Testing second-order perturbation theory for a cosine potential between two walls

(a) A particle on 0 < θ < π, with ψ = 0 at both ends, has H = −d²/dθ² + V with V = −4 cos θ − (1/2) cos 3θ (ħ²/2m = 1). E₀ is its lowest energy. Let C be the energy through second order in P = V. First order is too high and the second-order term is negative, which suggests E₀ ≥ C. Prove or refute this.
(b) As in (a), with V = −4 cos θ − 3 cos 3θ.

Bounds are rounded outwards (lower ones down, upper ones up), and in the proof C is rounded towards E₀. Gaps and percentages come from the rounded numbers as printed.

(a) Writing ψ = f(θ) sin θ turns H into −∇² + V on f, where ∇²f = f″ + 2f′ cot θ, with weight sin²θ, and V gains the constant 1. With c = cos θ ∈ [−1, 1] and the constant 1 included, V = −2c³ − 5c/2 + 1.

Without P = −2c³ − 5c/2 the state is φ = 1, at energy 1. Averaging over the normalized measure, ⟨cⁿ⁺²⟩/⟨cⁿ⟩ = (n + 1)/(n + 4) and odd moments vanish, so ⟨c²⟩ = 1/4, ⟨c⁴⟩ = 1/8 and ⟨c⁶⟩ = 5/64. Then the first order is ⟨−2c³ − 5c/2⟩ = 0. The correction gφ solves −∇²g = 2c³ + 5c/2, and matching powers gives g = 2c³/15 + 11c/10. The second order is
  ⟨gP⟩ = ⟨−4c⁶/15 − 38c⁴/15 − 11c²/4⟩ = −1/48 − 19/60 − 11/16 = −41/40
so C = 1 − 41/40 = −1/40 = −0.025.

For real W(θ), integrating ‖f′ + Wf‖² by parts gives H = A†A + U, with A = d/dθ + W and U = V + div W − W², where div W = W′ + 2W cot θ. As A†A ≥ 0, E₀ ≥ inf U, and a number lies under U if the difference can be written with no negative term. With W = (bc² + a) sin θ, U = b²c⁶ + (2ab − b²)c⁴ + (5b − 2)c³ + (a² − 2ab)c² + (3a − 2b − 5/2)c + 1 − a², and inf U is largest near a = 0.964 and b = 0.235. For W = (17c²/80 + 39/40) sin θ,
  div W = 17c³/16 + 5c/2 and W² = −289c⁶/6400 − 2363c⁴/6400 − 429c²/800 + 1521/1600
  U = 289c⁶/6400 + 2363c⁴/6400 − 15c³/16 + 429c²/800 + 79/1600
  U − 1/25 = c²(1 − c)[(1 − c)[(289/6400)(c + 1)² + 2941/6400] + 59/3200] + 21c²/1600 + 3/320 ≥ 0
so E₀ ≥ 1/25 = 0.04. That exceeds C, so the claim is true here.

Upper bound. The mean energy of any trial state is at least E₀. Take f = 1 + c, so that f′ = −sin θ. Averaging over the normalized measure, ⟨cⁿ⁺²⟩/⟨cⁿ⟩ = (n + 1)/(n + 4) and odd moments vanish, so ⟨c²⟩ = 1/4 and ⟨c⁴⟩ = 1/8. Then
  norm = ⟨c² + 2c + 1⟩ = 1/4 + 1 = 5/4
  kinetic = ⟨−c² + 1⟩ = −1/4 + 1 = 3/4
  potential = ⟨−2c⁵ − 4c⁴ − 9c³/2 − 4c² − c/2 + 1⟩ = −1/2 − 1 + 1 = −1/2
and E₀ ≤ (3/4 − 1/2)/(5/4) = 1/5 = 0.2.

A more flexible state does better. Take f = 1 + 6c/5 + 3c²/5, so that f′ = (−6c/5 − 6/5) sin θ. With ⟨c⁶⟩ = 5/64 as well,
  norm = ⟨9c⁴/25 + 36c³/25 + 66c²/25 + 12c/5 + 1⟩ = 9/200 + 33/50 + 1 = 341/200
  kinetic = ⟨−36c⁴/25 − 72c³/25 + 72c/25 + 36/25⟩ = −9/50 + 36/25 = 63/50
  potential = ⟨−18c⁷/25 − 72c⁶/25 − 309c⁵/50 − 201c⁴/25 − 179c³/25 − 84c²/25 − c/10 + 1⟩ = −9/40 − 201/200 − 21/25 + 1 = −107/100
and E₀ ≤ (63/50 − 107/100)/(341/200) = 38/341 < 0.112.

So 0.040 ≤ E₀ ≤ 0.112, a gap of 1.6% of the zero-point energy (4.60). Numerically (uncertified) E₀ ≈ 0.0969. On the same scale the lower bound misses it by 1.2%, and the upper bounds 0.200 and 0.112 by 2.2% and 0.33%. C = −0.025 lies below the numerical E₀ by 2.7% of that scale.

(b) With c = cos θ ∈ [−1, 1] and the constant 1 included, V = −12c³ + 5c + 1.

Without P = 5c − 12c³ the state is φ = 1, at energy 1. Averaging over the normalized measure, ⟨cⁿ⁺²⟩/⟨cⁿ⟩ = (n + 1)/(n + 4) and odd moments vanish, so ⟨c²⟩ = 1/4, ⟨c⁴⟩ = 1/8 and ⟨c⁶⟩ = 5/64. Then the first order is ⟨−12c³ + 5c⟩ = 0. The correction gφ solves −∇²g = 12c³ − 5c, and matching powers gives g = 4c³/5 − c/15. The second order is
  ⟨gP⟩ = ⟨−48c⁶/5 + 24c⁴/5 − c²/3⟩ = −3/4 + 3/5 − 1/12 = −7/30
so C = 1 − 7/30 = 23/30 > 0.766.

Take f = 1 + c²/2 + c³, so that f′ = (−3c² − c) sin θ. Averaging over the normalized measure, ⟨cⁿ⁺²⟩/⟨cⁿ⟩ = (n + 1)/(n + 4) and odd moments vanish, so ⟨c²⟩ = 1/4, ⟨c⁴⟩ = 1/8, ⟨c⁶⟩ = 5/64 and ⟨c⁸⟩ = 7/128. Then
  norm = ⟨c⁶ + c⁵ + c⁴/4 + 2c³ + c² + 1⟩ = 5/64 + 1/32 + 1/4 + 1 = 87/64
  kinetic = ⟨−9c⁶ − 6c⁵ + 8c⁴ + 6c³ + c²⟩ = −45/64 + 1 + 1/4 = 35/64
  potential = ⟨−12c⁹ − 12c⁸ + 2c⁷ − 18c⁶ − 39c⁵/4 + 41c⁴/4 − 5c³ + c² + 5c + 1⟩ = −21/32 − 45/32 + 41/32 + 1/4 + 1 = 15/32
and E₀ ≤ (35/64 + 15/32)/(87/64) = 65/87 < 0.748. That is less than C, so the claim is false.

A valid lower bound. With W = (bc² + ac) sin θ, U = b²c⁶ + 2abc⁵ + (a² − b²)c⁴ + (−2ab + 5b − 12)c³ + (4a − a²)c² + (5 − 2b)c + 1 − a, and inf U is largest near a = 0.432 and b = 2.16. For W = (9c²/4 + 3c/8) sin θ,
  div W = 45c³/4 + 3c²/2 − 9c/2 − 3/8 and W² = −81c⁶/16 − 27c⁵/16 + 315c⁴/64 + 27c³/16 + 9c²/64
  U = 81c⁶/16 + 27c⁵/16 − 315c⁴/64 − 39c³/16 + 87c²/64 + c/2 + 5/8
  U − 19/40 = (c − 3/4)²[(c + 1/4)²[(81/16)(c + 2/3)² + 27/128] + (411/4096 − 21c/256)] + (2307/327680 − 17c/8192) ≥ 0
so E₀ ≥ 19/40 = 0.475.

So 0.475 ≤ E₀ ≤ 0.748, a gap of 3.5% of the zero-point energy (7.73). Numerically (uncertified) E₀ ≈ 0.7264. On the same scale the lower bound misses it by 3.3%, and the upper by 0.28%. C ≈ 0.7667 lies above the numerical E₀ by 0.52% of that scale.